Casimir bounds for Cr₁₂ as a polyhedron of 6 triangles, 1 quadrilateral and 4 pentagons

All 12 sites are Cr³⁺ (s = 3/2). H = Σ J Sᵢ·Sⱼ over 21 bonds (model values, cm⁻¹):
J = 16 on 1–4, 1–12, 2–3, 2–9, 3–7, 4–5, 5–6, 6–7, 8–11, 9–10, 10–12
J = 6 on 1–2, 3–4, 5–11, 6–8, 6–11, 7–8, 8–9, 8–10, 10–11, 11–12
Bound E₀, the lowest of its 1.7×10⁷ energies, by splitting H into solvable pieces.

Bounds are rounded outwards (lower ones down, upper ones up). Gaps, the slack and its shares come from the printed numbers.

If H is a sum of pieces, E₀ is at least the sum of their lowest eigenvalues. S(A) sums the spins on the sites A, so S(A)² = Σ s(s+1) + 2Σ Sᵢ·Sⱼ. Two such spins of sizes a and b, coupled to c (written a ⊗ b → c), have S(A)·S(B) = [c(c+1) − a(a+1) − b(b+1)]/2. Images are under the 4 symmetries generated by (1 2)(3 4)(5 7)(8 11)(9 12) and (1 3)(2 4)(5 9)(6 10)(7 12)(8 11).

Minimizing each bond, E₀ ≥ −10×6×(3/2)×(3/2 + 1) − 11×16×(3/2)×(3/2 + 1) = −885. That would need S₈·S(6,7,9,10,11) = −5×3.75 = −18.75, below its minimum −12.75.

A star is a site with some of its neighbours. A linear program shares the couplings among stars:
  2 S₈·S(6,7,9,11) ≥ −2×(3/2)×(6 + 1) = −21; likewise S₈·S(7,9,10,11), S₁₁·S(5,6,8,12) and S₁₁·S(5,8,10,12)
  2 S₈·S(6,7,10,11) ≥ −2×(3/2)×(6 + 1) = −21; likewise S₈·S(6,9,10,11), S₁₁·S(5,6,8,10) and S₁₁·S(6,8,10,12)
  3 S₁·S(2,4,12) ≥ −3×(3/2)×(9/2 + 1) = −24.75; likewise S₂·S(1,3,9), S₃·S(2,4,7) and S₄·S(1,3,5)
  5 S₁·S(4,12) ≥ −5×(3/2)×(3 + 1) = −30; likewise S₂·S(3,9), S₃·S(2,7) and S₄·S(1,5)
  8 S₅·S(4,6) ≥ −8×(3/2)×(3 + 1) = −48; likewise S₇·S(3,6), S₉·S(2,10) and S₁₂·S(1,10)
  8 S₆·S(5,7) ≥ −8×(3/2)×(3 + 1) = −48; likewise S₁₀·S(9,12)
Pairs in several pieces get their full J: 2×3 = 6 on 1–2; 2×5 + 2×3 = 16 on 1–4; 8 + 5 + 3 = 16 on 1–12; 2×8 = 16 on 5–6; 3×2 = 6 on 5–11, 6–8; 8×2 = 16 on 8–11 (and pairs equivalent by symmetry). So E₀ ≥ −4×21 − 4×21 − 4×24.75 − 4×30 − 4×48 − 2×48 = −675. No weights do better: ⟨Sᵢ·Sⱼ⟩ = −2.25 on 1–2, 3–4, 5–11, 6–8, 6–11, 7–8, 8–9, 8–10, 10–11, 11–12; −3 on 1–4, 1–12, 2–3, 2–9, 3–7, 4–5, 5–6, 6–7, 9–10, 10–12; −3.75 on 8–11 obeys all such inequalities at this energy. But it makes S(6,8,11)² = 11.25 + 2×(−2×2.25 − 3.75) = −5.25, below its minimum 0.75.

Adding triangles:
  3 S₁·S(2,4,12) ≥ −3×(3/2)×(9/2 + 1) = −24.75; likewise S₂·S(1,3,9), S₃·S(2,4,7) and S₄·S(1,3,5)
  5 S₁·S(4,12) ≥ −5×(3/2)×(3 + 1) = −30; likewise S₂·S(3,9), S₃·S(2,7) and S₄·S(1,5)
  8 S₅·S(4,6) ≥ −8×(3/2)×(3 + 1) = −48; likewise S₇·S(3,6), S₉·S(2,10) and S₁₂·S(1,10)
  3 S(5,6,11)² ≥ 3×(1/2)×(3/2) = 2.25; likewise S(6,7,8)², S(8,9,10)² and S(10,11,12)²
  2 S₆·S(5,7) ≥ −2×(3/2)×(3 + 1) = −12; likewise S₁₀·S(9,12)
  16 S₈·S₁₁ ≥ −16×(3/2)×(3/2 + 1) = −60
Pairs in several pieces get their full J: 2×3 = 6 on 1–2; 2×5 + 2×3 = 16 on 1–4; 8 + 5 + 3 = 16 on 1–12; 8 + 6 + 2 = 16 on 5–6 (and pairs equivalent by symmetry). Subtract the squares' s(s+1) terms, 36×3.75 = 135. So E₀ ≥ −4×24.75 − 4×30 − 4×48 + 4×2.25 − 2×12 − 60 − 135 = −621. Bicliques such as S(1,3)·S(2,4) gain nothing.

S(A)², S(B)² and S(A)·S(B) commute, so mixed pieces are solvable too, bonded or not:
  −0.85 S(1,4)·S(2,5,6,11) + 1.35 S(1,4)² + 0.425 S(2,5,6,11)² is least at 0 ⊗ 0 → 0: −0.85×0 + 1.35×0 + 0.425×0 = 0 [4 images]
  −0.85 S(1,12)·S(2,3,9) + 0.375 S(1,12)² + 0.3 S(2,3,9)² is least at 0 ⊗ 1/2 → 1/2: −0.85×0 + 0.375×0 + 0.3×0.75 = 0.225 [4 images]
  4.7 S₁·S(2,4,12) + 0.85 S(2,4,12)² is least at 3/2 ⊗ 7/2 → 2: 4.7×(−6.75) + 0.85×15.75 = −18.3375 [4 images]
  5.15 S₅·S(4,6,11) + 0.85 S(4,6,11)² is least at 3/2 ⊗ 9/2 → 3: 5.15×(−8.25) + 0.85×24.75 = −21.45 [4 images]
  3.45 S(6,10)·S(8,11) + 8 S(8,11)² is least at 3 ⊗ 0 → 3: 3.45×0 + 8×0 = 0
  5.65 S₅·S(4,6) − 0.425 S(4,6)² is least at 3/2 ⊗ 3 → 3/2: 5.65×(−6) − 0.425×12 = −39 [4 images]
  4.35 S₆·S(5,7) + 0.85 S(5,7)² is least at 3/2 ⊗ 3 → 3/2: 4.35×(−6) + 0.85×12 = −15.9 [2 images]
  −1.45 S₁·S₅ ≥ −1.45×(3/2)×(3/2) = −3.2625; likewise S₂·S₇, S₃·S₉ and S₄·S₁₂
  −0.85 S₁·S₈ ≥ −0.85×(3/2)×(3/2) = −1.9125; likewise S₂·S₁₁, S₃·S₁₁ and S₄·S₈
Pairs in several pieces get their full J: 2×4.7 − 4×0.85 = 6 on 1–2; 2×1.7 − 4×0.85 = 0 on 1–3; 2×4.7 + 2×2.7 + 2×0.6 = 16 on 1–4; 1.7 + 0.6 − 0.85 − 1.45 = 0 on 1–5; 0.85 − 0.85 = 0 on 1–6, 1–7, 1–8; 1.7 − 2×0.85 = 0 on 1–9, 1–10, 1–11, 5–7; 5.65 + 5.15 + 4.7 + 0.75 + 0.6 − 0.85 = 16 on 1–12; 5.65 + 5.15 + 4.35 + 0.85 = 16 on 5–6; 5.15 + 0.85 = 6 on 5–11; 3.45 + 1.7 + 0.85 = 6 on 6–8 (and pairs equivalent by symmetry). Subtract the squares' s(s+1) terms, 60.6×3.75 = 227.25. So E₀ ≥ 4×0.225 − 4×18.3375 − 4×21.45 − 4×39 − 2×15.9 − 4×3.2625 − 4×1.9125 − 227.25 = −594.

Any state's mean energy bounds E₀ from above. A collinear state with 3, 4, 6, 8, 9, 12 down frustrates 1–2, 3–4, 5–11, 6–8, 8–9, 10–11 and gives −11×36 − 4×13.5 + 6×13.5 = −369. In a coupled state Sᵢ acts as gᵢS(A) (projection theorem), with g = 1 at first. Joining A to B adds the energy K times the product S(A)·S(B), where K = Σ J gᵢgⱼ over the bonds between them:
  Align S(1,5) to 3: g = 1/2.
  Align S(3,9) to 3: g = 1/2.
  Align S(6,12) to 3: g = 1/2.
  Align S(7,10) to 3: g = 1/2.
  S₂ with S(3,9), 3/2 ⊗ 3 → 3/2: product (3.75 − 3.75 − 12)/2 = −6, K = 2×16×(1/2) = 16, energy −96; g scales by (3.75 − 6)/3.75 = −3/5 and 8/5.
  S(2,3,9) with S(7,10), 3/2 ⊗ 3 → 3/2: product (3.75 − 3.75 − 12)/2 = −6, K = 2×16×(1/2)×(4/5) = 12.8, energy −76.8; g scales by (3.75 − 6)/3.75 = −3/5 and 8/5.
  S₈ with S₁₁, 3/2 ⊗ 3/2 → 0: product (0 − 3.75 − 3.75)/2 = −3.75, K = 16, energy −60.
  S(2,3,7,9,10) with S(6,12), 3/2 ⊗ 3 → 3/2: product (3.75 − 3.75 − 12)/2 = −6, K = 2×16×(1/2)×(4/5) = 12.8, energy −76.8; g scales by (3.75 − 6)/3.75 = −3/5 and 8/5.
  S(2,3,6,7,9,10,12) with S₄, 3/2 ⊗ 3/2 → 3: product (12 − 3.75 − 3.75)/2 = 2.25, K = 6×(36/125) = 1.728, energy 3.888; g scales by 1/2 and 1/2.
  S(1,5) with S(2,3,4,6,7,9,10,12), 3 ⊗ 3 → 0: product (0 − 12 − 12)/2 = −12, K = 6×(−27/250)×(1/2) + 2×16×(1/2)×(1/2) + 2×16×(2/5)×(1/2) = 14.076, energy −168.912.
So E₀ ≤ −96 − 2×76.8 − 60 + 3.888 − 168.912 = −474.624, with S = 0.

method | certified E₀ | relative gap to −508.26
21 bonds | ≥ −885.00 | 74%
+ 106 stars | ≥ −675.00 | 33%
+ 6 triangles | ≥ −621.00 | 22%
+ 6 bicliques | ≥ −621.00 | 22%
31 pieces as above | ≥ −594.00 | 17%
best mixed pieces found on pairs, ≤ 6 connected sites, stars or bicliques (0.2 s) | ≥ −568.11 | 12%
SDP, ⟨O†O⟩ ≥ 0 for O linear in the spins (21 moments, <0.1 s) | ≥ −634.86 | 25%
SDP, O quadratic (612 moments, 0.5 s) | ≥ −516.79 | 1.7%
collinear | ≤ −369.00 | 27%
coupled | ≤ −474.62 | 6.6%
matrix-product state (80 multiplets kept, S = 0, 1 s) | ≤ −508.26 | 0

Uncertified ⟨Sᵢ·Sⱼ⟩, averaged over images, in the matrix-product state (coupled state in brackets): 0.32 (0.65) on 1–2, −2.91 (−3.00) on 1–4, −2.75 (−2.70) on 1–12, −2.71 (−2.40) on 5–6, −0.42 (0.00) on 5–11, −0.02 (0.00) on 6–8, −3.67 (−3.75) on 8–11. The last split's slack, −508.26 + 594 = 85.74, divides among its pieces by how far their means in that state (from unrounded correlations) exceed their minima:
piece | mean | minimum | share with images
−0.85 S(1,4)·S(2,5,6,11) + 1.35 S(1,4)² + 0.425 S(2,5,6,11)² | 5.7 | 0 | 27%
4.7 S₁·S(2,4,12) + 0.85 S(2,4,12)² | −14.6 | −18.3375 | 17%
5.15 S₅·S(4,6,11) + 0.85 S(4,6,11)² | −17.85 | −21.45 | 17%
5.65 S₅·S(4,6) − 0.425 S(4,6)² | −35.4 | −39 | 17%
−0.85 S₁·S₈ | 0.15 | −1.9125 | 10%
−0.85 S(1,12)·S(2,3,9) + 0.375 S(1,12)² + 0.3 S(2,3,9)² | 1.4 | 0.225 | 5%
−1.45 S₁·S₅ | −2.58 | −3.2625 | 3%
4.35 S₆·S(5,7) + 0.85 S(5,7)² | −14.8 | −15.9 | 3%
3.45 S(6,10)·S(8,11) + 8 S(8,11)² | 1.1 | 0 | 1%